A particle in a polyomino of 14 squares

A B C ·
D E F G
H I J K
L M N ·

A to N are unit squares. Bound the lowest eigenvalue λ of the continuum −∇² in the lettered region, with ψ = 0 on its walls. Is the five-point finite-difference eigenvalue a bound here?

Bounds are rounded outwards (lower ones down, upper ones up). Gaps and percentages come from the printed bounds.

Enlarging the region lowers λ, so the enclosing 4×4 box gives λ ≥ π²(1/16 + 1/16) ≥ 1.233. Rounding it into a disc of the same area 14 also lowers it (Faber–Krahn), so λ ≥ 2.4048²π/14 ≥ 1.297. Along a wall-to-wall chord of length ℓ, the kinetic energy is at least π²/ℓ² per unit probability. Summed over the axis-parallel chords through a point, 1/ℓ² is 1/16 + 1/16 = 1/8 in D, E, F, H, I and J; 1/16 + 1/9 = 25/144 in A, B, C, L, M and N; 1/16 + 1/4 = 5/16 in G and K. So λ ≥ π²/8 ≥ 1.233.

The inscribed 3×4 rectangle ABCDEFHIJLMN gives λ ≤ 25π²/144 ≤ 1.714. A better trial state mixes the normalized ground states of two rectangles, each extended by zero: u₁ on ABCDEFHIJLMN (3×4, level 1.714) and u₂ on DEFGHIJK (4×2, level 3.085). Where they overlap, (∫uᵢuⱼ, ∫∇uᵢ·∇uⱼ) is (0.756, 0.934) for u₁u₂. These are rounded to the safe side, and ψ = 5u₁ + u₂ has ∫ψ² ≥ 33.56 and ∫|∇ψ|² ≤ 55.275, so λ ≤ 1.648.

Hersch's method gives each shared edge its own number p, and adds p∫ψ² over that edge to the energy on one side and −p∫ψ² on the other, which changes nothing in total. Each square then separates into intervals with these Robin coefficients at their ends (∞ at walls), and λ is at least the lowest square's level. The table gives each interval's two coefficients and its ground state, with rounded constants and coordinates measured within the square, and adds up the exact levels, each rounded down.

square | x ends: ground state | y ends: ground state | level ≥
A | (∞, −0.72): sin(0.891x) | (−0.78, ∞): sin(0.795(1−y)) | 0.794 + 0.631 = 1.425
B | (0.72, 0.22): cos(0.908x − 0.67) | (−0.79, ∞): sin(0.777(1−y)) | 0.824 + 0.604 = 1.428
C | (−0.22, ∞): sin(1.42(1−x)) | (−1.18, ∞): sinh(0.748(1−y)) | 2.007 − 0.560 = 1.447
D | (∞, −0.71): sin(0.906x) | (0, 0.78): cos(0.783y) | 0.821 + 0.613 = 1.434
E | (0.71, 0.21): cos(0.898x − 0.67) | (0, 0.79): cos(0.787y) | 0.807 + 0.619 = 1.426
F | (−0.21, 1.32): sin(0.775(1−x) + 0.53) | (0, 1.18): cos(0.913y) | 0.600 + 0.832 = 1.432
G | (−1.32, ∞): sinh(1.01(1−x)) | (0, ∞): cos(πy/2) | −1.024 + 2.467 = 1.443
H | (∞, −0.71): sin(0.906x) | (0.78, 0): cos(0.783(1−y)) | 0.821 + 0.613 = 1.434
I | (0.71, 0.21): cos(0.898x − 0.67) | (0.79, 0): cos(0.787(1−y)) | 0.807 + 0.619 = 1.426
J | (−0.21, 1.32): sin(0.775(1−x) + 0.53) | (1.18, 0): cos(0.913(1−y)) | 0.600 + 0.832 = 1.432
K | (−1.32, ∞): sinh(1.01(1−x)) | (∞, 0): sin(πy/2) | −1.024 + 2.467 = 1.443
L | (∞, −0.72): sin(0.891x) | (∞, −0.78): sin(0.795y) | 0.794 + 0.631 = 1.425
M | (0.72, 0.22): cos(0.908x − 0.67) | (∞, −0.79): sin(0.777y) | 0.824 + 0.604 = 1.428
N | (−0.22, ∞): sin(1.42(1−x)) | (∞, −1.18): sinh(0.748y) | 2.007 − 0.560 = 1.447

Hence λ ≥ 1.425, set by A and L. Subdividing tightens this. Each row below uses the optimal p on its grid for the lower bound, and Rayleigh–Ritz with piecewise biquadratic functions for the upper one. Graded parts grow as 1:3:5:… from both ends.

parts per side | numbers p | functions | lower | upper | gap/upper | time
1 | 20 | 41 | 1.431 | 1.490 | 4.0% | 6 ms
2 equal | 96 | 193 | 1.452 | 1.484 | 2.2% | 10 ms
4 equal | 416 | 833 | 1.466 | 1.481 | 1.0% | 30 ms
8 equal | 1728 | 3457 | 1.4733 | 1.4796 | 0.43% | 0.1 s
8 graded | 1728 | 3457 | 1.4758 | 1.4791 | 0.22% | 0.1 s
16 graded | 7040 | 14081 | 1.47804 | 1.47898 | 0.064% | 0.6 s

The certificate's 1.425 closes 70% of the gap between Faber–Krahn's 1.297 and the upper bound 1.47898.

On a box, the five-point Laplacian always underestimates λ. On this region it gives, in floating point:

spacing | inner points | eigenvalue | verdict
1/2 | 41 | 1.49739 | too high
1/3 | 103 | 1.49364 | too high
1/4 | 193 | 1.49037 | too high
1/6 | 457 | 1.48649 | too high
1/8 | 833 | 1.48442 | too high
1/12 | 1921 | 1.48235 | too high
1/16 | 3457 | 1.48135 | too high
1/24 | 7873 | 1.48040 | too high

So it is not a lower bound here.